A wire network of eight cells at flux 1/5 per square

· · 1 · ·
· 2 3 4 5
2 2 6 · ·
7 8 6 · ·

Equal digits mark the unit squares of one cell, and thin wires follow the cells' outlines. With f = 1/5 flux quanta per square, bound the lowest eigenvalue λ of (−i d/ds − a)², where a is the vector potential along a wire and junctions are Kirchhoff. In a superconductor, λ sets the Little–Parks shift of Tc.

Bounds are rounded outwards (lower ones down, upper ones up). Percentages come from the printed bounds.

From the picture's lower left corner, the junctions are at A(2, 3), B(3, 3), C(4, 3), D(2, 2), E(3, 2), F(4, 2), G(0, 1), H(1, 1), I(2, 1), J(1, 0), K(2, 0). A ring of length P whose flux is δ from an integer costs at least (2πδ/P)². Share out each wire's kinetic energy among rings:

cells enclosed | wires | P | flux | level | share | share×level ≥
1 | AB AB′ | 4 | 1/5 | π²/100 | 1/2 | 0.0493
2 | AD AG DI GH HI | 8 | 3/5 | π²/100 | 1/2 | 0.0493
5 | CF CF′ | 4 | 1/5 | π²/100 | 1/2 | 0.0493
6 | DE DI EK IK | 6 | 2/5 | 4π²/225 | 1/2 | 0.0877
7 | GH GJ HJ | 4 | 1/5 | π²/100 | 1/2 | 0.0493
8 | HI HJ IK JK | 4 | 1/5 | π²/100 | 1/2 | 0.0493
4, 5 | BC BE CF′ EF | 6 | 2/5 | 4π²/225 | 1/2 | 0.0877
1, 3, 4 | AB′ AD BC CF DE EF | 8 | 3/5 | π²/100 | 1/2 | 0.0493
2, 3, 6, 7, 8 | AB AG BE EK GJ JK | 12 | 8/5 | π²/225 | 1/2 | 0.0219

No wire's shares may exceed 1 in all, and each wire collects share×level from every ring through it. The phase θ is for later.

wire | cells beside it | ℓ | θ = 2πf∫x dy | share used | cost per probability
AB | 1, 3 | 1 | 0 | 1 | 0.0493 + 0.0219 = 0.0712
AB′ | 1 | 3 | −2π/5 | 1 | 0.0493 + 0.0493 = 0.0986
AD | 2, 3 | 1 | −4π/5 | 1 | 0.0493 + 0.0493 = 0.0986
AG | 2 | 4 | −2π/5 | 1 | 0.0493 + 0.0219 = 0.0712
BC | 4 | 1 | 0 | 1 | 0.0877 + 0.0493 = 0.1370
BE | 3, 4 | 1 | −6π/5 | 1 | 0.0877 + 0.0219 = 0.1096
CF | 4, 5 | 1 | −8π/5 | 1 | 0.0493 + 0.0493 = 0.0986
CF′ | 5 | 3 | −2π | 1 | 0.0493 + 0.0877 = 0.1370
DE | 3, 6 | 1 | 0 | 1 | 0.0877 + 0.0493 = 0.1370
DI | 2, 6 | 1 | −4π/5 | 1 | 0.0493 + 0.0877 = 0.1370
EF | 4 | 1 | 0 | 1 | 0.0877 + 0.0493 = 0.1370
EK | 6 | 3 | −12π/5 | 1 | 0.0877 + 0.0219 = 0.1096
GH | 2, 7 | 1 | 0 | 1 | 0.0493 + 0.0493 = 0.0986
GJ | 7 | 2 | 0 | 1 | 0.0493 + 0.0219 = 0.0712
HI | 2, 8 | 1 | 0 | 1 | 0.0493 + 0.0493 = 0.0986
HJ | 7, 8 | 1 | −2π/5 | 1 | 0.0493 + 0.0493 = 0.0986
IK | 6, 8 | 1 | −4π/5 | 1 | 0.0877 + 0.0493 = 0.1370
JK | 8 | 1 | 0 | 1 | 0.0493 + 0.0219 = 0.0712

The cheapest wire bounds the whole, so λ ≥ 0.0712, set by AB, AG, GJ and JK. From above, London's trial state has constant modulus. If its phase winds (0, 1, 0, 0, 0, 1, 0, 0) times around the cells, its loop currents 2πj obey Kirchhoff's equations, with lengths as resistances and winding − flux as the source:

4j₁ − j₃ = −1/5
8j₂ − j₃ − j₆ − j₇ − j₈ = 1 − 3/5
−j₁ − j₂ + 4j₃ − j₄ − j₆ = −1/5
−j₃ + 4j₄ − j₅ = −1/5
−j₄ + 4j₅ = −1/5
−j₂ − j₃ + 6j₆ − j₈ = 1 − 2/5
−j₂ + 4j₇ − j₈ = −1/5
−j₂ − j₆ − j₇ + 4j₈ = −1/5

Thus j ≈ (−0.06254, 0.04683, −0.05014, −0.08004, −0.07001, 0.09517, −0.04471, −0.02568), and Σj×(right side) ≈ 0.14246. Times 4π², over the total length 28, this gives λ ≤ 0.2009. The windings (0, 1, 0, 0, 0, 0, 0, 0) give the next-lowest value, 0.2104.

Solving on each wire gives an exact count. The levels below k² number Σ⌊kℓ/π⌋ plus the negative pivots of the Hermitian matrix with diagonal Σ cot kℓ and off-diagonals −Σexp(iθ)/sin kℓ.

Here every kℓ is below π, so only the pivots count.

k | pivots, A to K | count
0.4033 | 5.02, 5.55, 3.90, 5.18, 4.49, 1.26, 2.67, 4.60, 3.85, 1.84, 0.0073 | 0
0.4034 | 5.02, 5.55, 3.89, 5.17, 4.49, 1.26, 2.67, 4.60, 3.84, 1.84, −0.00025 | 1

The count gives 0.162650 ≤ λ ≤ 0.162732. The rings reach 44% of that upper bound, and London's exceeds it by 23%.

The three methods at this and other fields:

flux f | rings' bound, best shares | λ | London's bound | windings
1/20 | 0.0155 | 0.0256 to 0.0257 | 0.0264 | (0, 0, 0, 0, 0, 0, 0, 0)
1/10 | 0.0445 | 0.0858 to 0.0859 | 0.106 | (0, 0, 0, 0, 0, 0, 0, 0)
1/5 | 0.0732 | 0.162650 to 0.162732 | 0.201 | (0, 1, 0, 0, 0, 1, 0, 0)
3/10 | 0.0775 | 0.209 to 0.210 | 0.307 | (0, 1, 0, 0, 0, 1, 0, 0)
2/5 | 0.0535 | 0.242 to 0.243 | 0.424 | (0, 1, 0, 1, 0, 1, 1, 0)
1/2 | 0.111 | 0.278 to 0.279 | 0.439 | (0, 1, 1, 0, 1, 1, 0, 1)